Blume–Capel model on the square-kagome lattice, with J₁, J₂, J₃, J₄ and D

The infinite square-kagome lattice has sites (−1,−1), (1,−1), (−1,1), (1,1) of type A and (3,0), (0,3) of type B, repeated with periods (6,0) and (0,6), with metric R² = x² + y². Each site has a spin S = 0 or ±1, and H = Σ J SᵢSⱼ + Σ D Sᵢ², counting each pair once, with couplings labelled by symmetry class.

class | R² | example | pairs per site
1 | 4 | (−1,1) to (1,1), A–A | 2/3
2 | 5 | (1,1) to (3,0), A–B | 4/3
3 | 8 | (−1,−1) to (1,1), A–A | 1/3
4 | 16 | (1,1) to (5,1), A–A | 2/3

Bound the ground-state energy per site, E₀, for (J₁, J₂, J₃, J₄, D) = (4, 2, 4, −1, 1), (6, −3, 5, 1, 3), (6, 5, 3, 1, −1) and (12, 5, 3, −3, −1).

With spatial averages Q = ⟨S²⟩ and C = ⟨SᵢSⱼ⟩, the energy per site is E = (2/3)J₁C₁ + (4/3)J₂C₂ + (1/3)J₃C₃ + (2/3)J₄C₄ + (2/3)DQ_A + (1/3)DQ_B. An inequality that holds in every state of a small cluster can be averaged over all the cluster's symmetry images. That makes it a linear constraint on these moments in any configuration, periodic or not. Below, a, b, c, … are the values on a cluster's sites, in order, and brackets give the classes of their pairs. Each step adds a constraint that the last optimum violates, and minimizes E again. The steps were picked from a wider search, with the final certificate known.

For (4, 2, 4, −1, 1), E = (2/3)Q_A + (1/3)Q_B + (8/3)C₁ + (8/3)C₂ + (4/3)C₃ − (2/3)C₄. Term by term, E ≥ −22/3 at the moments (Q_A, Q_B, C₁, C₂, C₃, C₄) = (0, 0, −1, −1, −1, 1).
On the pair a (1,1), b (5,1) [types AA; in class 4], the integer N = a−b has ⟨N⟩ = 0 and ⟨N²⟩ = 2Q_A − 2C₄, so N(N−1) ≥ 0 gives L₁ = Q_A − C₄ ≥ 0. It was −1 at the last optimum; now linear programming gives E ≥ −20/3 at (0, 0, −1, −1, −1, 0).
On (3,0), (1,1) [types BA; in class 2], a² + ab ≥ 0 in all 3² states, so L₂ = Q_B + C₂ ≥ 0. It was −1; now E ≥ −19/3 at (0, 1, −1, −1, −1, 0).
On (−1,1), (1,1) [types AA; in class 1], a² + b² + 2ab ≥ 0 in all 3² states, so L₃ = Q_A + C₁ ≥ 0. It was −1, but (1, 1, −1, −1, −1, 1) still reaches −19/3.
On the right triangle a (1,−1), b (−1,1), c (1,1) [types AAA; ac, bc in class 1; ab in 3], ab + ac + bc ≥ −1 in all 3³ states, so L₄ = 1 + 2C₁ + C₃ ≥ 0. It was −2; now E ≥ −11/3 at (0, 1, 0, −1, −1, 0).
On (1,−1), (3,0), (1,1) [types ABA; ac in 1; ab, bc in 2], ab + ac + bc ≥ −1 in all 3³ states, so L₅ = 1 + C₁ + 2C₂ ≥ 0. It was −1; now E ≥ −5/2 at (0, 1/2, 0, −1/2, −1, 0).
The certificate is E + 5/2 = (2/3)L₁ + (1/3)L₂ + (3/4)L₄ + (7/6)L₅ + (7/12)(1 + C₃), in which no term is negative. From above, a search of periodic cells suggests S = 0 where y ≡ 0, 2 mod 4; S = −1 for 1; otherwise S = +1 (12-site cell). Per cell SᵢSⱼ sums to 0 over 8, −8 over 16, −4 over 4 and 8 over 8 pairs, and the moments are (1, 1/2, 0, −1/2, −1, 1), so E₀ = −5/2.
Relative to the ordering energy (a uniformly random configuration’s energy minus this one’s), 2/3 + 5/2 = 19/6, the gap went 153%, 132%, 121%, 121%, 37%, 0, and dropping one constraint reopens it to 21% (L₁), 5.3% (L₂), 47% (L₄) or 37% (L₅). The simpler choice of S = −1 where x + y ≡ 2, 4 mod 6; S = +1 for 0; otherwise S = 0 (6-site cell) has moments (1, 0, −1, 0, 1, −1), so the certificate's nonzero terms are L₁ = 2 and 1 + C₃ = 2, and it lies (2/3)·2 + (7/12)·2 = 5/2 above the lower bound.

For (6, −3, 5, 1, 3), E = 2Q_A + Q_B + 4C₁ − 4C₂ + (5/3)C₃ + (2/3)C₄. With L₁ to L₅, E ≥ −19/3 at (0, 0, 0, 1, −1, −1).
On the sites of L₂, a² − ab ≥ 0 in all 3² states, so L₆ = Q_B − C₂ ≥ 0. It was −1; now E ≥ −16/3 at (0, 1, 0, 1, −1, −1).
On the sites of L₅, a² + 2b² + c² − 3ab + 2ac − 3bc ≥ 0 in all 3³ states, so L₇ = Q_A + Q_B + C₁ − 3C₂ ≥ 0. It was −2; now E ≥ −8/3 at (0, 1, 0, 1/3, −1, −1).
On (3,0), (1,1), (5,1) [types BAA; ab, ac in 2; bc in 4], −ab − ac + bc ≥ −1 in all 3³ states, so L₈ = 1 − 2C₂ + C₄ ≥ 0. It was −2/3; now E ≥ −7/3 at (0, 0, 0, 0, −1, −1).
On the square a (−1,−1), b (1,−1), c (−1,1), d (1,1) [types AAAA], add these lines, whose means follow the arrows:
  a² + b² + c² + d² → 4Q_A
  2(ab + ac + bd + cd) → 8C₁
  2(ad + bc) → 4C₃
Over 3⁴ states the least sum is 0, so L₉ = Q_A + 2C₁ + C₃ ≥ 0. It was −1; now E ≥ −7/6 at (1, 1/2, 0, 1/2, −1, 0).
The certificate is E + 7/6 = (1/6)L₆ + (5/6)L₇ + (2/3)L₈ + (19/12)L₉ + (5/12)(1 − Q_A) + (1/12)(1 + C₃). Take S = 0 at (0,−3), (0,3); S = −1 at (1,−1), (3,0), (1,1), (5,1), (−1,5); otherwise S = +1, with periods (6,6), (6,−6) (12-site cell). Per cell SᵢSⱼ sums to 0 over 8, 8 over 16, −4 over 4 and 0 over 8 pairs, which matches the optimum, so E₀ = −7/6.
Relative to the ordering energy, 2 + 7/6 = 19/6, the gap went 163%, 132%, 47%, 37%, 0, and dropping one constraint reopens it to 1.8% (L₆), 47% (L₇), 26% (L₈) or 37% (L₉). For general couplings the multipliers are (4J₂ + 4J₄ + 3D)/6 on L₆, (−4J₂ − 4J₄ − D)/6 on L₇, 2J₄/3 on L₈, (4J₁ + 4J₂ + 4J₄ + D)/12 on L₉, (4J₁ − 4J₂ − 4J₄ − 9D)/12 on (1 − Q_A) and (4J₃ − 4J₁ − 4J₂ − 4J₄ − D)/12 on (1 + C₃). Varying J₃ alone, the proof holds for J₃ ≥ 19/4. Below 19/4 the structure is beaten by S = −1 where x + y ≡ 2, 4 mod 6; S = +1 for 0; otherwise S = 0 (6-site cell), with moments (1, 0, −1, 0, 1, −1).

For (6, 5, 3, 1, −1), E = −(2/3)Q_A − (1/3)Q_B + 4C₁ + (20/3)C₂ + C₃ + (2/3)C₄. With L₁ to L₉, E ≥ −6 at (1, 1, 0, −1/2, −1, −1).
On the sites of L₈, ab + ac + bc ≥ −1 in all 3³ states, so L₁₀ = 1 + 2C₂ + C₄ ≥ 0. It was −1; now E ≥ −16/3 at (1, 1, 0, −1/2, −1, 0).
The certificate is E + 16/3 = (2/3)L₄ + (8/3)L₅ + (2/3)L₁₀ + (2/3)(1 − Q_A) + (1/3)(1 − Q_B) + (1/3)(1 + C₃). Take S = −1 at (0,−3), (−1,1), (1,1), (−1,5), (1,5); otherwise S = +1, with periods (6,6), (6,−6) (12-site cell). Per cell SᵢSⱼ sums to 0 over 8, −8 over 16, −4 over 4 and 0 over 8 pairs, which matches the optimum, so E₀ = −16/3.
Relative to the ordering energy, −2/3 + 16/3 = 14/3, the gap went 14%, 0, and dropping one constraint reopens it to 100% (L₅) or 14% (L₁₀). Dropping just L₄ costs nothing. In this structure (3,6) and (3,0) and their periodic copies can each change at no cost, and no two share a term, so the residual entropy is at least (1/6) ln 2 per site.

For (12, 5, 3, −3, −1), E = −(2/3)Q_A − (1/3)Q_B + 8C₁ + (20/3)C₂ + C₃ − 2C₄. With L₁ to L₁₀, E ≥ −10 at (1, 1, −1, 0, 1, 1).
The certificate is E + 10 = L₄ + (10/3)L₅ + (2/3)(1 − Q_A) + (1/3)(1 − Q_B) + (8/3)(1 + C₁) + 2(1 − C₄). Take S = −1 at (−1,−1), (−3,0), (3,0), (1,1), (5,1), (1,5); otherwise S = +1, with periods (6,6), (6,−6) (12-site cell). Per cell SᵢSⱼ sums to −8 over 8, 0 over 16, 4 over 4 and 8 over 8 pairs, which matches the optimum, so E₀ = −10.
Relative to the ordering energy, −2/3 + 10 = 28/3, dropping one constraint reopens the gap to 71% (L₅). Dropping just L₄ costs nothing. For general couplings the multipliers are J₃/3 on L₄, 2J₂/3 on L₅, −2D/3 on (1 − Q_A), −D/3 on (1 − Q_B), (2J₁ − 2J₂ − 2J₃)/3 on (1 + C₁) and −2J₄/3 on (1 − C₄). Varying D alone, the proof holds for D ≤ 0. Above 0 the structure is beaten by S = −1 where x + y ≡ 0 mod 4; S = +1 for 2; otherwise S = 0 (12-site cell), with moments (1, 0, −1, 0, 1, 1).

The searches whose results were kept took 0.09 s, with candidate clusters and inequalities already listed.